Bounds on Be₂H⁷⁺ (isosceles triangle with apex angle 90°, R = 0.5 bohr) carried over from other molecules

Two electrons move in the continuum around fixed nuclei: Be(1) and Be(2) are each a distance R from H, at an angle of 90°, where R = 0.5. In atomic units Ĥ = h₁ + h₂ + 1/r₁₂, with h = −∇²/2 − 4/r_Be(1) − 1/r_H − 4/r_Be(2). Energies omit the nuclear repulsion, 2·4/0.5 + 16/0.707 ≈ 38.63. The point group is C2v, with Be(1) at (0, 0.35, −0.04), H at (0, 0, 0.31) and Be(2) at (0, −0.35, −0.04). How well do certified results for other charges and sizes bound the energy E of its lowest singlet and triplet, with no new integral?

Bounds are rounded outwards (lower ones down, upper ones up), with L/κ and its weighted sum rounded down and the cost of missing charge up. Percentages come from the printed numbers.

Let another molecule have the certified lower bound L, and fit on some of these centres when enlarged κ times. Scaling gives κT − ΣZ/r + 1/r₁₂ ≥ L/κ with its charges Z, where T is the kinetic energy. Averaging over equivalent placings shares those charges out. From a library of solved molecules of comparable charge and size, a linear program picks some, with weights w that use no more repulsion than Ĥ has (Σw ≤ 1), and leave a share t = 1 − Σwκ ≥ 0 of T. If charges totalling z are missing once w is rounded down, they and tT are bounded like a hydrogenic atom, which costs z²/t for singlets and 5z²/(8t) for triplets. Then E is at least Σ wL/κ less that cost. Each row names a molecule, its charges and the centres that it is put on, and κ is the first two centres' distance here over that in the molecule (rounded up if irrational).

singlets of diatomics | L | κ | Z at Be(1) | Z at H | L/κ | w
Li₂⁴⁺ (3, 3) on Be(1), H | −16.541 | 0.5/0.8 = 0.625 | 1.5 | 3 | −26.466 | 0.091
Be₂⁶⁺ (4, 4) on Be(1), Be(2) | −26.344 | 0.707107/0.8 ≈ 0.88389 | 4 | 0 | −29.805 | 0.693
NC¹¹⁺ (7, 6) on H, Be(1) | −90.585 | 0.5/0.3 = 5/3 | 3 | 7 | −54.351 | 0.103
N₂¹²⁺ (7, 7) on Be(1), Be(2) | −79.698 | 0.707107/0.5 ≈ 1.41422 | 7 | 0 | −56.355 | 0.111
weighted sum |  | 299416757/300000000 | 3.9945 | 0.994 | −34.9169 | 0.998

With z = 2·0.0055 + 0.006 and t = 583243/300000000, E ≥ −34.9169 − 0.1487 = −35.0656.

singlets of up to three centres | L | κ | Z at Be(1) | Z at H | L/κ | w
He₂H³⁺ (2, 1, 2) on Be(1), H, Be(2) | −7.726 | 0.5/1.25 = 0.4 | 2 | 1 | −19.315 | 0.094
Li₂H⁵⁺ (3, 1, 3) on Be(1), H, Be(2) | −19.739 | 0.5/0.6 = 5/6 | 3 | 1 | −23.687 | 0.435
Be₂Li⁹⁺ (4, 3, 4) on Be(1), H, Be(2) | −42.540 | 0.5/0.5 = 1 | 4 | 3 | −42.540 | 0.156
C₂¹⁰⁺ (6, 6) on Be(1), Be(2) | −62.516 | 0.707107/0.5 ≈ 1.41422 | 6 | 0 | −44.206 | 0.312
weighted sum |  | 0.99733664 | 3.989 | 0.997 | −32.5480 | 0.997

With z = 2·0.011 + 0.003 and t = 0.00266336, E ≥ −32.5480 − 0.2347 = −32.7827. From above, the library's best singlet trial function for this shape, that of Li₂H⁵⁺ (3, 1, 3) on Be(1), H, Be(2), with κ = 5/6, has T ≤ 9.148, 1/r₁₂ ≤ 1.631 and Σ1/r ≥ 4.441 at Be(1)/Be(2) and 3.865 at H, so E ≤ 9.148/(5/6)² + (1.631 − 8·4.441 − 3.865)/(5/6) ≤ −32.141.

triplets of diatomics | L | κ | Z at Be(1) | Z at H | L/κ | w
Li₂⁴⁺ (3, 3) on Be(1), H | −14.232 | 0.5/0.8 = 0.625 | 1.5 | 3 | −22.772 | 0.333
Li₂⁴⁺ (3, 3) on Be(1), Be(2) | −12.860 | 0.707107/1.25 ≈ 0.56569 | 3 | 0 | −22.734 | 0.036
B₂⁸⁺ (5, 5) on Be(1), Be(2) | −38.708 | 0.707107/0.6 ≈ 1.17852 | 5 | 0 | −32.845 | 0.51
N₂¹²⁺ (7, 7) on Be(1), Be(2) | −73.831 | 0.707107/0.5 ≈ 1.41422 | 7 | 0 | −52.207 | 0.119
weighted sum |  | 0.99782722 | 3.9905 | 0.999 | −31.3651 | 0.998

With z = 2·0.0095 + 0.001 and t = 0.00217278, E ≥ −31.3651 − 0.1151 = −31.4802.

triplets of up to three centres | L | κ | Z at Be(1) | Z at H | L/κ | w
He₂H³⁺ (2, 1, 2) on Be(1), H, Be(2) | −7.274 | 0.5/1.25 = 0.4 | 2 | 1 | −18.185 | 0.022
Li₂He⁶⁺ (3, 2, 3) on Be(1), H, Be(2) | −20.828 | 0.5/0.6 = 5/6 | 3 | 2 | −24.994 | 0.455
Be₂Li⁹⁺ (4, 3, 4) on Be(1), H, Be(2) | −37.580 | 0.5/0.5 = 1 | 4 | 3 | −37.580 | 0.022
B₂⁸⁺ (5, 5) on Be(1), Be(2) | −38.708 | 0.707107/0.6 ≈ 1.17852 | 5 | 0 | −32.845 | 0.5
weighted sum |  | 37471/37500 | 3.997 | 0.998 | −29.0216 | 0.999

With z = 2·0.003 + 0.002 and t = 29/37500, E ≥ −29.0216 − 0.0518 = −29.0734. From above, the library's best triplet trial function for this shape, that of Li₂H⁵⁺ (3, 1, 3) on Be(1), H, Be(2), with κ = 5/6, has T ≤ 11.904, 1/r₁₂ ≤ 1.094 and Σ1/r ≥ 4.484 at Be(1)/Be(2) and 3.366 at H, so E ≤ 11.904/(5/6)² + (1.094 − 8·4.484 − 3.366)/(5/6) ≤ −28.631.

Solving this system directly shows the losses. In brackets is each bound's distance from the direct upper bound, relative to the ionization energy (the ion's ground energy, from a separate trial function, less this level's upper bound: −17.219 + 32.284 = 15.065 for ¹A₁, −17.219 + 28.795 = 11.576 for ³B₂):

spin | direct enclosure | direct, without electron repulsion | carried lower bounds | carried upper bound
singlet | [−32.2842269, −32.2842126] | −34.440 (14%) | −35.0656 (18%), −32.7827 (3.3%) | −32.141 (0.95%)
triplet | [−28.7955876, −28.7955731] | −30.176 (12%) | −31.4802 (23%), −29.0734 (2.4%) | −28.631 (1.4%)

The carried bounds alone put the triplet at least 3.0676 above the singlet.